# A lower bound for every wave function made of electron pairs in fixed orbitals: 6 electrons in 7 orbitals of vinylborane with its C1–C2–B–H7 dihedral at 0°

Vinylborane (C₂H₅B, SMILES C=CB, with its heavy atoms numbered from the left), with its C1–C2–B–H7 dihedral at 0°. Bond lengths in Å: C1–C2 1.34; C2–H6 1.09. We keep 6 electrons in 7 localized RHF/cc-pVDZ orbitals, and freeze the other 16. Filled in the mean field: 1 = σ(C1–C2), 2 = σ(C2–H6), 3 = π(C1–C2). Empty: 4 = p(B), 5 = π*(C1–C2), 6 = σ*(C2–H6), 7 = σ*(C1–C2). Only h_pp and the Coulomb and exchange integrals are kept, as no others matter below.

H = Σ h_pq E_pq + ½ Σ (pq|rs) (E_pq E_rs − δ_qr E_ps), where E_pq = a†_p↑ a_q↑ + a†_p↓ a_q↓. It is defined by these rounded integrals, in millihartree, with h_pq = h_qp and (pq|rs) = (qp|rs) = (rs|pq). Any others are zero.
h11 = −3391, h22 = −2885, h33 = −2468, h44 = −1358, h55 = −2292, h66 = −2030, h77 = −2095
(11|11) = 768, (11|22) = 413, (11|33) = 498, (11|44) = 265, (11|55) = 522, (11|66) = 431, (11|77) = 685, (22|22) = 695, (22|33) = 367, (22|44) = 253, (22|55) = 392, (22|66) = 642, (22|77) = 429, (33|33) = 426, (33|44) = 267, (33|55) = 449, (33|66) = 370, (33|77) = 481, (44|44) = 467, (44|55) = 257, (44|66) = 256, (44|77) = 267, (55|55) = 507, (55|66) = 398, (55|77) = 529, (66|66) = 648, (66|77) = 448, (77|77) = 669
(12|12) = 15, (13|13) = 61, (14|14) = 6, (15|15) = 24, (16|16) = 19, (17|17) = 144, (23|23) = 16, (24|24) = 3, (25|25) = 22, (26|26) = 155, (27|27) = 20, (34|34) = 30, (35|35) = 127, (36|36) = 11, (37|37) = 25, (45|45) = 13, (46|46) = 2, (47|47) = 4, (56|56) = 18, (57|57) = 41, (67|67) = 25

Proved bounds are rounded outwards, the gaps between them come from the printed numbers, and a number after “at most” is rounded up. Means, estimates and other approximate numbers below are rounded one at a time, so a list of them can miss its exact total in the last digit, and one that shows as zero may just be small.

Let E be the lowest energy of 6 electrons among states in which each of these orbitals is either empty or doubly occupied (seniority zero). They include perfect pairing, the antisymmetrized geminal power and pair coupled cluster in these orbitals, so a lower bound on E limits the expectation value of H in any of those wave functions.

## Pairs as hard-core bosons

Let b_p = a_p↓ a_p↑ and N_p = b_p†b_p, which is 0 or 1. The b of different orbitals commute, and b_p b_p† = 1 − N_p. On these states
H = Σ_p (2 h_pp + (pp|pp)) N_p + Σ_{p<q} (4 (pp|qq) − 2 K_pq) N_p N_q + Σ_{p<q} K_pq (b_p†b_q + b_q†b_p),
with K_pq = (pq|pq). Count departures from the mean-field state Φ by x_i = 1 − N_i for its filled orbitals and x_a = N_a for its empty ones. Then the first two sums are
D = −10671 + 2522 x1 + 2017 x2 + 1204 x3 + 813 x4 + 1029 x5 + 1990 x6 + 2481 x7 + 1622 x1x2 + 1870 x1x3 − 1048 x1x4 − 2040 x1x5 − 1686 x1x6 − 2452 x1x7 + 1436 x2x3 − 1006 x2x4 − 1524 x2x5 − 2258 x2x6 − 1676 x2x7 − 1008 x3x4 − 1542 x3x5 − 1458 x3x6 − 1874 x3x7 + 1002 x4x5 + 1020 x4x6 + 1060 x4x7 + 1556 x5x6 + 2034 x5x7 + 1742 x6x7

## A trial state

Moving a pair from i to a raises D by some Δ. If that were the only excitation, it would have the amplitude −t, with t = K/(Δ/2 + √(Δ²/4 + K²)), and would lower the energy by K t. These are the main ones. Of the twelve excitations with a nonzero K, we keep only the ten with the largest t.

| i → a | K | Δ | t | K t |
| --- | --- | --- | --- | --- |
| 1 → 5 | 24 | 1511 | 0.016 | 0.4 |
| 1 → 6 | 19 | 2826 | 0.007 | 0.1 |
| 1 → 7 | 144 | 2551 | 0.056 | 8.1 |
| 2 → 5 | 22 | 1522 | 0.014 | 0.3 |
| 2 → 6 | 155 | 1749 | 0.088 | 13.6 |
| 2 → 7 | 20 | 2822 | 0.007 | 0.1 |
| 3 → 4 | 30 | 1009 | 0.030 | 0.9 |
| 3 → 5 | 127 | 691 | 0.178 | 22.6 |
| 3 → 6 | 11 | 1736 | 0.006 | 0.1 |
| 3 → 7 | 25 | 1811 | 0.0138 | 0.3 |

Tuning the amplitudes numerically for the lowest energy gives
ψ = exp(−0.01 b5†b1 − 0.01 b6†b1 − 0.06 b7†b1 − 0.01 b5†b2 − 0.09 b6†b2 − 0.01 b7†b2 − 0.03 b4†b3 − 0.18 b5†b3 − 0.01 b7†b3) Φ.
Summing exactly over its 29 configurations gives ⟨x⟩ ≈ (0.004, 0.008, 0.032, 0.001, 0.032, 0.008, 0.004). D has the mean −10624.22 and the hops −92.19, both rounded up, so E ≤ −10716.4.

## A nearly linear bound on D

The squares will need a positive multiple of each x, so first get rid of most of D's products. They are large, but they are nearly those of the square of the total charge. With y_i = −x_i and y_a = x_a, the sum Σ y is zero, so we may subtract (Σ λ_p y_p)(Σ y). That takes λ_p + λ_q from the coefficient of each y_p y_q, and λ_p from that of x_p, as x² = x. If every y_p y_q had the same coefficient, taking each λ to be half of it would remove them all. In general we tune the λ numerically for the best final bound, together with the bounds on the products that remain. That tuning allows the square of any combination of the b, or of the b†, and not only the simpler squares in the next section. Tuning the λ, with general squares and nothing rounded, reaches a lower bound of about −10717.9 (computed, not proved). With
λ = (1051, 617, 819, 85, 917, 639, 1059),
D = −10671 + 1471 x1 + 1400 x2 + 385 x3 + 728 x4 + 112 x5 + 1351 x6 + 1422 x7 − 46 x1x2 + 88 x1x4 − 72 x1x5 + 4 x1x6 − 342 x1x7 − 304 x2x4 + 10 x2x5 − 1002 x2x6 − 104 x3x4 + 194 x3x5 + 4 x3x7 + 296 x4x6 − 84 x4x7 + 58 x5x7 + 44 x6x7
Keep each positive product k_ia x_i x_a whose filled and empty orbitals are joined by a hop, and drop the other positive products. Bound each negative one by its own x, using x_p (1 − x_q) ≥ 0:
−46 x1x2 ≥ −46 x1, −72 x1x5 ≥ −72 x1, −342 x1x7 ≥ −342 x7, −304 x2x4 ≥ −304 x4, −1002 x2x6 ≥ −1002 x6, −104 x3x4 ≥ −104 x4, −84 x4x7 ≥ −84 x4
That leaves
D ≥ −10671 + 1353 x1 + 1400 x2 + 385 x3 + 236 x4 + 112 x5 + 349 x6 + 1080 x7 + 88 x1x4 + 4 x1x6 + 10 x2x5 + 194 x3x5 + 4 x3x7

## Squares that vanish to first order

To first order in its amplitudes, a state like ψ is annihilated by B_i = b_i† + Σ_a t_ia b_a† and by B_a = b_a + Σ_i t_ia b_i. Subtract Σ z_p B_p†B_p from H. Subtract the square of b_i†b_a + t_ia too, with the weight k_ia, which uses up a kept product and costs k_ia t_ia². That removes the hop between i and a exactly if t_ia = K_ia/(z_i + z_a + k_ia). The squares of the B also contain z_p x_p + r_p (1 − x_p), where r_p = Σ_q z_q t_pq², which we round up, and the r are what lowers the bound. A hop c between two filled or two empty orbitals becomes a square when |c| (x_p + x_q) is added, so that is taken from the x too. The z should be as large as all this allows. Subtracting μ Σ y trades the filled orbitals' coefficients against the empty ones'. The numerically tuned value μ = −133 leaves room for
z = (1151, 1242, 189, 353, 189, 452, 1151)
B1 = b1† + (6/1592) b4† + (24/1340) b5† + (19/1607) b6† + (144/2302) b7†
B2 = b2† + (3/1595) b4† + (22/1441) b5† + (155/1694) b6† + (20/2393) b7†
B3 = b3† + (30/542) b4† + (127/572) b5† + (11/641) b6† + (25/1344) b7†
B4 = b4 + (6/1592) b1 + (3/1595) b2 + (30/542) b3
B5 = b5 + (24/1340) b1 + (22/1441) b2 + (127/572) b3
B6 = b6 + (19/1607) b1 + (155/1694) b2 + (11/641) b3
B7 = b7 + (144/2302) b1 + (20/2393) b2 + (25/1344) b3

The squares' cross terms also change the hops between two filled or two empty orbitals, to c = K_pq − Σ_s z_s t_ps t_qs. The table below adds up their unrounded sizes for each orbital, and rounds up. The c are about
13.9 for 1–2, 58.7 for 1–3, 14.4 for 2–3, 10.6 for 4–5, 1.6 for 4–6, 3.5 for 4–7, 15.3 for 5–6, 38.8 for 5–7, 23.1 for 6–7

| orbital | coefficient of x, with μ | z | r | sizes of its leftover hops | what is left |
| --- | --- | --- | --- | --- | --- |
| 1 | 1220 | 1151 | 4.64 | 72.6 | 1.04 |
| 2 | 1267 | 1242 | 3.91 | 28.3 | 0.61 |
| 3 | 252 | 189 | 10.93 | 73.2 | 0.73 |
| 4 | 369 | 353 | 0.6 | 15.7 | 0.9 |
| 5 | 245 | 189 | 9.98 | 64.7 | 1.28 |
| 6 | 482 | 452 | 10.62 | 40 | 0.62 |
| 7 | 1213 | 1151 | 4.66 | 65.5 | 1.16 |

No leftover is negative. The terms k t² add up to at most 9.57. Hence E ≥ −10671 − 4.64 − 3.91 − 10.93 − 0.6 − 9.98 − 10.62 − 4.66 − 9.57 = −10725.91.

The lower bound is at most 9.6 below the upper bound. Evaluating each nonnegative part in ψ shows where that slack lies.

| part | slack |
| --- | --- |
| the squares for the filled orbitals | 0.7 |
| the squares for the empty orbitals | 0.8 |
| the squares for the leftover hops | 6.3 |
| the squares of the b_i†b_a + t | 0.6 |
| the products that were dropped or bounded | 0.9 |
| the leftover terms in x, and rounding | 0.1 |
| rounding of the total and of the rows above | 0.2 |

## Putting the other hops to work

A hop K between two filled or two empty orbitals was paid for by the plain square of b_p + b_q or its adjoint, which doesn't vanish on ψ. Use the square of B_p + B_q instead. It pays for part of the main hops as well, and should win back up to about K Σ_s (t_ps + t_qs)².

| hop | K | estimated gain |
| --- | --- | --- |
| 1–2 | 15 | 0.3 |
| 1–3 | 61 | 4.2 |
| 2–3 | 16 | 1.2 |
| 4–5 | 13 | 1.0 |
| 4–6 | 2 | 0.0 |
| 4–7 | 4 | 0.0 |
| 5–6 | 18 | 1.3 |
| 5–7 | 41 | 2.7 |
| 6–7 | 25 | 0.4 |

Do this for 1–2, 1–3, 2–3, 4–5, 5–6, 5–7 and 6–7, and skip any hop whose estimate is under 5% of the largest. So subtract Σ Z_pq B_p†B_q, where the matrix Z has z on its diagonal and these K off it, and is positive definite. The amplitudes must now solve Σ_j Z_ij t_ja + Σ_b t_ib Z_ba + k_ia t_ia = K_ia, and r_p = Σ t_pq Z_qs t_sp. With μ = −137, take
z = (1217, 1264, 254, 365, 251, 490, 1214)
B1 = b1† + 0.0019 b4† + 0.007 b5† + 0.0091 b6† + 0.0587 b7†
B2 = b2† + 0.0013 b4† + 0.0112 b5† + 0.088 b6† + 0.0066 b7†
B3 = b3† + 0.0445 b4† + 0.1792 b5† + 0.0075 b6† + 0.0094 b7†
B4 = b4 + 0.0019 b1 + 0.0013 b2 + 0.0445 b3
B5 = b5 + 0.007 b1 + 0.0112 b2 + 0.1792 b3
B6 = b6 + 0.0091 b1 + 0.088 b2 + 0.0075 b3
B7 = b7 + 0.0587 b1 + 0.0066 b2 + 0.0094 b3

The squares' cross terms also change the hops between two filled or two empty orbitals, to c = K_pq − Z_pq − Σ t_ps Z_su t_uq. The table below adds up their unrounded sizes for each orbital, and rounds up. The c are about
−1.1 for 1–2, −1.5 for 1–3, −1.3 for 2–3, −2.1 for 4–5, 1.7 for 4–6, 3.6 for 4–7, −2.0 for 5–6, −1.7 for 5–7, −1.5 for 6–7

| orbital | coefficient of x, with μ | z | r | sizes of its leftover hops | what is left |
| --- | --- | --- | --- | --- | --- |
| 1 | 1216 | 1217 | 4.31 | 2.6 | 0.71 |
| 2 | 1263 | 1264 | 3.96 | 2.4 | 0.56 |
| 3 | 248 | 254 | 9.32 | 2.9 | 0.42 |
| 4 | 373 | 365 | 0.53 | 7.4 | 1.13 |
| 5 | 249 | 251 | 8.6 | 5.9 | 0.7 |
| 6 | 486 | 490 | 9.96 | 5.3 | 0.66 |
| 7 | 1217 | 1214 | 4.36 | 6.9 | 0.46 |

No leftover is negative. Rounding the amplitudes leaves hops between filled and empty orbitals whose sizes add up to at most 0.47. The terms k t² add up to at most 6.24. Hence E ≥ −10671 − 4.31 − 3.96 − 9.32 − 0.53 − 8.6 − 9.96 − 4.36 − 0.47 − 6.24 = −10718.75.

The lower bound is at most 2.4 below the upper bound. Evaluating each nonnegative part in ψ shows where that slack lies.

| part | slack |
| --- | --- |
| the squares for the filled orbitals | 0.2 |
| the squares for the empty orbitals | 0.1 |
| the squares for the leftover hops | 0.3 |
| the squares of the b_i†b_a + t | 0.2 |
| the products that were dropped or bounded | 0.9 |
| the leftover terms in x, and rounding | 0.6 |
| rounding of the total and of the rows above | 0.1 |

## Testing a natural-orbital functional

Piris's functional PNOF7 prescribes the means of x_p x_q and b_p†b_q directly, without a wave function. Pair the orbitals as 1–7, 2–6 and 3–5, and let φ_p = √(⟨x_p⟩(1 − ⟨x_p⟩)). The two orbitals of a pair are excited together, with ⟨b_i†b_a⟩ = −φ_i. Orbitals of different pairs are excited independently, and yet have ⟨b_p†b_q⟩ = −φ_p φ_q. With ⟨x⟩ = 0.005, 0.01 and 0.039 for the pairs, which is near its minimum, and 0 for any other orbital, its energy is about −10721.9. That is below the bound, so no paired state has these means, and some part of the proof must be negative for them.

| part | value for PNOF7 |
| --- | --- |
| the squares for the filled orbitals | −3.1 |
| the squares for the empty orbitals | −2.3 |
| the squares for the leftover hops | 0.7 |
| the squares of the b_i†b_a + t | 0.3 |
| the products that were dropped or bounded | 0.6 |
| the leftover terms in x, and rounding | 0.6 |

## Result

So, rounding outwards, −10718.8 ≤ E ≤ −10716.4 is proved for this Hamiltonian. The window is 2.4 millihartree wide, against the 45.4 by which the upper bound lies below the mean-field determinant. Diagonalizing in floating point gives E ≈ −10716.7, which isn't part of the proof.

# The same method for 6 electrons in 7 orbitals of vinylborane with its C1–C2–B–H7 dihedral at 90°

Vinylborane (C₂H₅B, SMILES C=CB, with its heavy atoms numbered from the left), turned about its C2–B bond so that the dihedral C1–C2–B–H7 is 90° (from 0°). Bond lengths in Å: C1–C2 1.34; C2–H6 1.09. We keep 6 electrons in 7 localized RHF/cc-pVDZ orbitals, and freeze the other 16. Filled in the mean field: 1 = σ(C1–C2), 2 = σ(C2–H6), 3 = π(C1–C2). Empty: 4 = p(B), 5 = π*(C1–C2), 6 = σ*(C2–H6), 7 = σ*(C1–C2). Only h_pp and the Coulomb and exchange integrals are kept, as no others matter below.

H = Σ h_pq E_pq + ½ Σ (pq|rs) (E_pq E_rs − δ_qr E_ps), where E_pq = a†_p↑ a_q↑ + a†_p↓ a_q↓. It is defined by these rounded integrals, in millihartree, with h_pq = h_qp and (pq|rs) = (qp|rs) = (rs|pq). Any others are zero.
h11 = −3393, h22 = −2879, h33 = −2488, h44 = −1317, h55 = −2307, h66 = −2031, h77 = −2102
(11|11) = 758, (11|22) = 413, (11|33) = 512, (11|44) = 254, (11|55) = 520, (11|66) = 432, (11|77) = 681, (22|22) = 687, (22|33) = 363, (22|44) = 254, (22|55) = 404, (22|66) = 639, (22|77) = 424, (33|33) = 446, (33|44) = 237, (33|55) = 461, (33|66) = 367, (33|77) = 494, (44|44) = 489, (44|55) = 248, (44|66) = 251, (44|77) = 253, (55|55) = 507, (55|66) = 410, (55|77) = 529, (66|66) = 647, (66|77) = 443, (77|77) = 668
(12|12) = 16, (13|13) = 65, (14|14) = 7, (15|15) = 24, (16|16) = 20, (17|17) = 143, (23|23) = 16, (24|24) = 10, (25|25) = 24, (26|26) = 153, (27|27) = 20, (34|34) = 1, (35|35) = 133, (36|36) = 11, (37|37) = 28, (45|45) = 1, (46|46) = 4, (47|47) = 3, (56|56) = 19, (57|57) = 42, (67|67) = 24

Let E be the lowest energy of 6 electrons among states in which each of these orbitals is either empty or doubly occupied (seniority zero).

## Pairs as hard-core bosons

On these states
H = Σ_p (2 h_pp + (pp|pp)) N_p + Σ_{p<q} (4 (pp|qq) − 2 K_pq) N_p N_q + Σ_{p<q} K_pq (b_p†b_q + b_q†b_p),
with K_pq = (pq|pq). Count departures from the mean-field state Φ by x_i = 1 − N_i for its filled orbitals and x_a = N_a for its empty ones. Then the first two sums are
D = −10671 + 2490 x1 + 2031 x2 + 1192 x3 + 799 x4 + 1071 x5 + 1969 x6 + 2478 x7 + 1620 x1x2 + 1918 x1x3 − 1002 x1x4 − 2032 x1x5 − 1688 x1x6 − 2438 x1x7 + 1420 x2x3 − 996 x2x4 − 1568 x2x5 − 2250 x2x6 − 1656 x2x7 − 946 x3x4 − 1578 x3x5 − 1446 x3x6 − 1920 x3x7 + 990 x4x5 + 996 x4x6 + 1006 x4x7 + 1602 x5x6 + 2032 x5x7 + 1724 x6x7

## A trial state

Of the twelve excitations with a nonzero K, we keep only the ten with the largest t.

| i → a | K | Δ | t | K t |
| --- | --- | --- | --- | --- |
| 1 → 5 | 24 | 1529 | 0.016 | 0.4 |
| 1 → 6 | 20 | 2771 | 0.007 | 0.1 |
| 1 → 7 | 143 | 2530 | 0.0563 | 8.1 |
| 2 → 4 | 10 | 1834 | 0.005 | 0.1 |
| 2 → 5 | 24 | 1534 | 0.016 | 0.4 |
| 2 → 6 | 153 | 1750 | 0.087 | 13.3 |
| 2 → 7 | 20 | 2853 | 0.007 | 0.1 |
| 3 → 5 | 133 | 685 | 0.187 | 24.9 |
| 3 → 6 | 11 | 1715 | 0.006 | 0.1 |
| 3 → 7 | 28 | 1750 | 0.016 | 0.4 |

Tuning the amplitudes numerically for the lowest energy gives
ψ = exp(−0.01 b5†b1 − 0.01 b6†b1 − 0.06 b7†b1 − 0.01 b4†b2 − 0.01 b5†b2 − 0.09 b6†b2 − 0.01 b7†b2 − 0.19 b5†b3 − 0.01 b7†b3) Φ.
Summing exactly over its 28 configurations gives ⟨x⟩ ≈ (0.004, 0.008, 0.035, 0.000, 0.035, 0.008, 0.004). D has the mean −10622.79 and the hops −94.89, both rounded up, so E ≤ −10717.6.

## A nearly linear bound on D

With y_i = −x_i and y_a = x_a, the sum Σ y is zero, so we may subtract (Σ λ_p y_p)(Σ y). Tuning the λ, with general squares and nothing rounded, reaches a lower bound of about −10718.6 (computed, not proved). With
λ = (1059, 595, 825, 17, 973, 629, 1061),
D = −10671 + 1431 x1 + 1436 x2 + 367 x3 + 782 x4 + 98 x5 + 1340 x6 + 1417 x7 − 34 x1x2 + 34 x1x3 + 74 x1x4 − 318 x1x7 − 384 x2x4 − 1026 x2x6 − 104 x3x4 + 220 x3x5 + 8 x3x6 − 34 x3x7 + 350 x4x6 − 72 x4x7 − 2 x5x7 + 34 x6x7
Keep each positive product k_ia x_i x_a whose filled and empty orbitals are joined by a hop, and drop the other positive products. Bound each negative one by its own x, using x_p (1 − x_q) ≥ 0:
−34 x1x2 ≥ −34 x1, −318 x1x7 ≥ −62 x1 − 256 x7, −384 x2x4 ≥ −384 x4, −1026 x2x6 ≥ −1026 x6, −104 x3x4 ≥ −104 x4, −34 x3x7 ≥ −34 x7, −72 x4x7 ≥ −72 x4, −2 x5x7 ≥ −2 x7
That leaves
D ≥ −10671 + 1335 x1 + 1436 x2 + 367 x3 + 222 x4 + 98 x5 + 314 x6 + 1125 x7 + 74 x1x4 + 220 x3x5 + 8 x3x6

## Squares that vanish to first order

Subtract Σ z_p B_p†B_p from H. Subtract the square of b_i†b_a + t_ia too, with the weight k_ia, which uses up a kept product and costs k_ia t_ia². That removes the hop between i and a exactly if t_ia = K_ia/(z_i + z_a + k_ia). The numerically tuned value μ = −124 leaves room for
z = (1137, 1285, 175, 339, 175, 407, 1188)
B1 = b1† + (7/1550) b4† + (24/1312) b5† + (20/1544) b6† + (143/2325) b7†
B2 = b2† + (10/1624) b4† + (24/1460) b5† + (153/1692) b6† + (20/2473) b7†
B3 = b3† + (1/514) b4† + (133/570) b5† + (11/590) b6† + (28/1363) b7†
B4 = b4 + (7/1550) b1 + (10/1624) b2 + (1/514) b3
B5 = b5 + (24/1312) b1 + (24/1460) b2 + (133/570) b3
B6 = b6 + (20/1544) b1 + (153/1692) b2 + (11/590) b3
B7 = b7 + (143/2325) b1 + (20/2473) b2 + (28/1363) b3

The squares' cross terms also change the hops between two filled or two empty orbitals, to c = K_pq − Σ_s z_s t_ps t_qs. The table below adds up their unrounded sizes for each orbital, and rounds up. The c are about
14.9 for 1–2, 62.7 for 1–3, 14.4 for 2–3, 0.7 for 4–5, 3.2 for 4–6, 2.6 for 4–7, 16.1 for 5–6, 39.7 for 5–7, 22.1 for 6–7

| orbital | coefficient of x, with μ | z | r | sizes of its leftover hops | what is left |
| --- | --- | --- | --- | --- | --- |
| 1 | 1211 | 1137 | 4.63 | 77.6 | 1.03 |
| 2 | 1312 | 1285 | 3.47 | 29.4 | 1.07 |
| 3 | 243 | 175 | 10.18 | 77.1 | 1.08 |
| 4 | 346 | 339 | 0.08 | 6.6 | 0.48 |
| 5 | 222 | 175 | 10.26 | 56.5 | 0.76 |
| 6 | 438 | 407 | 10.76 | 41.4 | 0.36 |
| 7 | 1249 | 1188 | 4.46 | 64.5 | 0.96 |

No leftover is negative. The terms k t² add up to at most 11.99. Hence E ≥ −10671 − 4.63 − 3.47 − 10.18 − 0.08 − 10.26 − 10.76 − 4.46 − 11.99 = −10726.83.

The lower bound is at most 9.3 below the upper bound.

| part | slack |
| --- | --- |
| the squares for the filled orbitals | 0.6 |
| the squares for the empty orbitals | 0.6 |
| the squares for the leftover hops | 6.5 |
| the squares of the b_i†b_a + t | 0.8 |
| the products that were dropped or bounded | 0.4 |
| the leftover terms in x, and rounding | 0.1 |
| rounding of the total and of the rows above | 0.3 |

## Putting the other hops to work

A hop K between two filled or two empty orbitals was paid for by the plain square of b_p + b_q or its adjoint, which doesn't vanish on ψ. Use the square of B_p + B_q instead.

| hop | K | estimated gain |
| --- | --- | --- |
| 1–2 | 16 | 0.3 |
| 1–3 | 65 | 4.6 |
| 2–3 | 16 | 1.2 |
| 4–5 | 1 | 0.1 |
| 4–6 | 4 | 0.0 |
| 4–7 | 3 | 0.0 |
| 5–6 | 19 | 1.4 |
| 5–7 | 42 | 3.0 |
| 6–7 | 24 | 0.4 |

Do this for 1–2, 1–3, 2–3, 5–6, 5–7 and 6–7, and skip any hop whose estimate is under 5% of the largest. So subtract Σ Z_pq B_p†B_q, where the matrix Z has z on its diagonal and these K off it, and is positive definite. The amplitudes must now solve Σ_j Z_ij t_ja + Σ_b t_ib Z_ba + k_ia t_ia = K_ia, and r_p = Σ t_pq Z_qs t_sp. With μ = −134, take
z = (1202, 1302, 238, 349, 235, 450, 1256)
B1 = b1† + 0.0042 b4† + 0.0061 b5† + 0.0101 b6† + 0.0576 b7†
B2 = b2† + 0.006 b4† + 0.0123 b5† + 0.0869 b6† + 0.0064 b7†
B3 = b3† + 0.0011 b4† + 0.1902 b5† + 0.0073 b6† + 0.0107 b7†
B4 = b4 + 0.0042 b1 + 0.006 b2 + 0.0011 b3
B5 = b5 + 0.0061 b1 + 0.0123 b2 + 0.1902 b3
B6 = b6 + 0.0101 b1 + 0.0869 b2 + 0.0073 b3
B7 = b7 + 0.0576 b1 + 0.0064 b2 + 0.0107 b3

The squares' cross terms also change the hops between two filled or two empty orbitals, to c = K_pq − Z_pq − Σ t_ps Z_su t_uq. The table below adds up their unrounded sizes for each orbital, and rounds up. The c are about
−1.0 for 1–2, −1.6 for 1–3, −1.3 for 2–3, 0.8 for 4–5, 3.3 for 4–6, 2.6 for 4–7, −2.2 for 5–6, −1.8 for 5–7, −1.6 for 6–7

| orbital | coefficient of x, with μ | z | r | sizes of its leftover hops | what is left |
| --- | --- | --- | --- | --- | --- |
| 1 | 1201 | 1202 | 4.29 | 2.7 | 0.59 |
| 2 | 1302 | 1302 | 3.58 | 2.4 | 1.18 |
| 3 | 233 | 238 | 8.9 | 3 | 0.9 |
| 4 | 356 | 349 | 0.07 | 6.7 | 0.37 |
| 5 | 232 | 235 | 9.08 | 4.8 | 1.28 |
| 6 | 448 | 450 | 10.03 | 7.1 | 0.93 |
| 7 | 1259 | 1256 | 4.17 | 6 | 1.17 |

No leftover is negative. Rounding the amplitudes leaves hops between filled and empty orbitals whose sizes add up to at most 0.47. The terms k t² add up to at most 7.97. Hence E ≥ −10671 − 4.29 − 3.58 − 8.9 − 0.07 − 9.08 − 10.03 − 4.17 − 0.47 − 7.97 = −10719.56.

The lower bound is at most 2.0 below the upper bound.

| part | slack |
| --- | --- |
| the squares for the filled orbitals | 0.1 |
| the squares for the empty orbitals | 0.1 |
| the squares for the leftover hops | 0.3 |
| the squares of the b_i†b_a + t | 0.3 |
| the products that were dropped or bounded | 0.4 |
| the leftover terms in x, and rounding | 0.6 |
| rounding of the total and of the rows above | 0.2 |

## Testing a natural-orbital functional

Piris's functional PNOF7 prescribes the means of x_p x_q and b_p†b_q directly, without a wave function. Pair the orbitals as 1–7, 2–6 and 3–5, and let φ_p = √(⟨x_p⟩(1 − ⟨x_p⟩)). With ⟨x⟩ = 0.005, 0.009 and 0.043 for the pairs, which is near its minimum, and 0 for any other orbital, its energy is about −10724.5. That is below the bound, so no paired state has these means, and some part of the proof must be negative for them.

| part | value for PNOF7 |
| --- | --- |
| the squares for the filled orbitals | −3.9 |
| the squares for the empty orbitals | −3.1 |
| the squares for the leftover hops | 0.7 |
| the squares of the b_i†b_a + t | 0.4 |
| the products that were dropped or bounded | 0.3 |
| the leftover terms in x, and rounding | 0.6 |
| rounding of the total and of the rows above | 0.1 |

## Result

So, rounding outwards, −10719.6 ≤ E ≤ −10717.6 is proved for this Hamiltonian. The window is 2.0 millihartree wide, against the 46.6 by which the upper bound lies below the mean-field determinant. Diagonalizing in floating point gives E ≈ −10718.0, which isn't part of the proof.